Lower bounds from spin-reflection positivity for a C₁₄H₁₄ non-Kekulé diradical with one hexagon in the Hubbard model

The molecule is C₁₄H₁₄, with the SMILES [CH2]C1=CC(=C)C(=CC(=C)C=C)C([CH2])=C1. Its 14 carbons, numbered in that order, have one π orbital each, and the 14 bonds are 1–2–3–4–5, 6–7–8–9, 10–11, 12–13, 2–14, 4–6, 6–12, 8–10 and 12–14. The Hamiltonian is H = −t Σ hᵢⱼ + U Σ nᵢ↑nᵢ↓, where hᵢⱼ = Σσ (c†ᵢσ cⱼσ + h.c.) hops along a bond. Here t = 1 and U = 8, so energies are in units of t.

E(M) is the lowest energy of this finite lattice model with 14 π electrons and Sᶻ = M, that is, with total spin at least M. We certify these energies and the spin gap.

Bounds are rounded outwards (lower ones down, upper ones up), unless marked ≈. Differences and percentages come from the printed numbers.

Atoms 1, 3, 5, 6, 8, 11, 13 and 14 form one sublattice, against six in the other, and we start from half the difference, M = 1. Exchange particles and holes for the down spins, with a sign on one sublattice. A state becomes a 3003×3003 matrix W, indexed by the occupations a of eight up electrons and b of eight down holes. H acts as L(W) = TW + WT + D∘W, where T is the spinless hopping, ∘ multiplies entries, and D(a, b) = 64 − 8a·b. The cross term is minus a Gram matrix.

Replacing a Hermitian W by |W| can't raise that term and changes no other, so some lowest state has W₀ ⪰ 0 (Lieb). If W ≻ 0 and L(W) ⪰ eW, then E(1) tr(W₀W) = tr(W₀L(W)) ≥ e tr(W₀W). This matrix form of Barta's bound needs only 3003×3003 factorizations for 9,018,009 amplitudes. The Hückel levels are ±2.346, ±1.886, ±1.465, ±1.414, ±0.803, ±0.384 and 0 (twice). W = 1 has L(W) = 2T, so the lowest eight give e ≈ 2×(−8.298) = −16.596. The best determinant found gives −3.4268 and a converged Lanczos vector −4.4208. Errors below are measured from the latter, as shares of the correlation energy between the two, 0.9940.

The matrix exp(−βT) is a projected spin-density-wave state, and multiplying its entries by exp(−gD), a Gutzwiller factor, keeps it positive. With tr W² = 1 and δ = 10⁻⁷ added to the diagonal, the largest e and the Rayleigh quotient bracket E(1) (a dash is below −100):

β | g = 0 | g = 0.1 | g = 0.2
0.2 | [−6.6, −3.43] | [−11.3, −2.1] | [−14.0, −1.0]
0.4 | [−37, −2.8] | [−7.4, −3.4] | [−11.8, −1.9]
1 | [–, 3.4] | [−12.4, −3.64] | [−8.2, −3.3]

The best lower bound here, at β = 0.2 and g = 0, errs by 219%, and the best upper bound, at β = 1 and g = 0.1, by 79%. Lanczos vectors grown from W = 1 needn't be positive, so δ is tuned for their lower bounds.

steps | least eigenvalue of W | δ | E(1) ≥ | error | E(1) ≤ | error
8 | −0.008 | 0.1 | −9.99 | 560% | −4.113 | 31%
16 | −0.005 | 0.1 | −12.10 | 773% | −4.337 | 8.4%
32 | −0.004 | 0.1 | −14.52 | >1000% | −4.4157 | 0.51%

After 192 Lanczos steps, W's eigenvalues begin 0.471, 0.292, 0.231, 0.194 and 0.172, and six of the 3003 are below 10⁻⁷. With δ = 10⁻¹⁰ it proves −4.4213 ≤ E(1) ≤ −4.4208, in 390 s. Other sectors go the same way.

M | size of W | free electrons | E(M) ≥ | E(M) ≤ | E(M) − E(M − 1)
0 | 3432 | −16.596 | −4.4210 | −4.4208 | –
1 | 3003 | −16.596 | −4.4213 | −4.4208 | [−0.0005, 0.0002]
2 | 2002 | −15.828 | −4.2347 | −4.2345 | [0.1861, 0.1868]
3 | 1001 | −14.222 | −3.8346 | −3.8344 | [0.3999, 0.4003]
4 | 364 | −11.394 | −3.1512 | −3.1511 | [0.6832, 0.6835]
5 | 91 | −8.464 | −2.2037 | −2.2036 | [0.9474, 0.9476]
6 | 14 | −4.692 | −1.1911 | −1.1910 | [1.0125, 1.0127]
7 | 1 | 0.000 | 0.0000 | 0.0000 | [1.1910, 1.1911]

So E(1) belongs to a triplet, no state lies more than 0.0002 below it, and the lowest state of higher spin is 0.1861 to 0.1868 above it, against 0.768 for free electrons.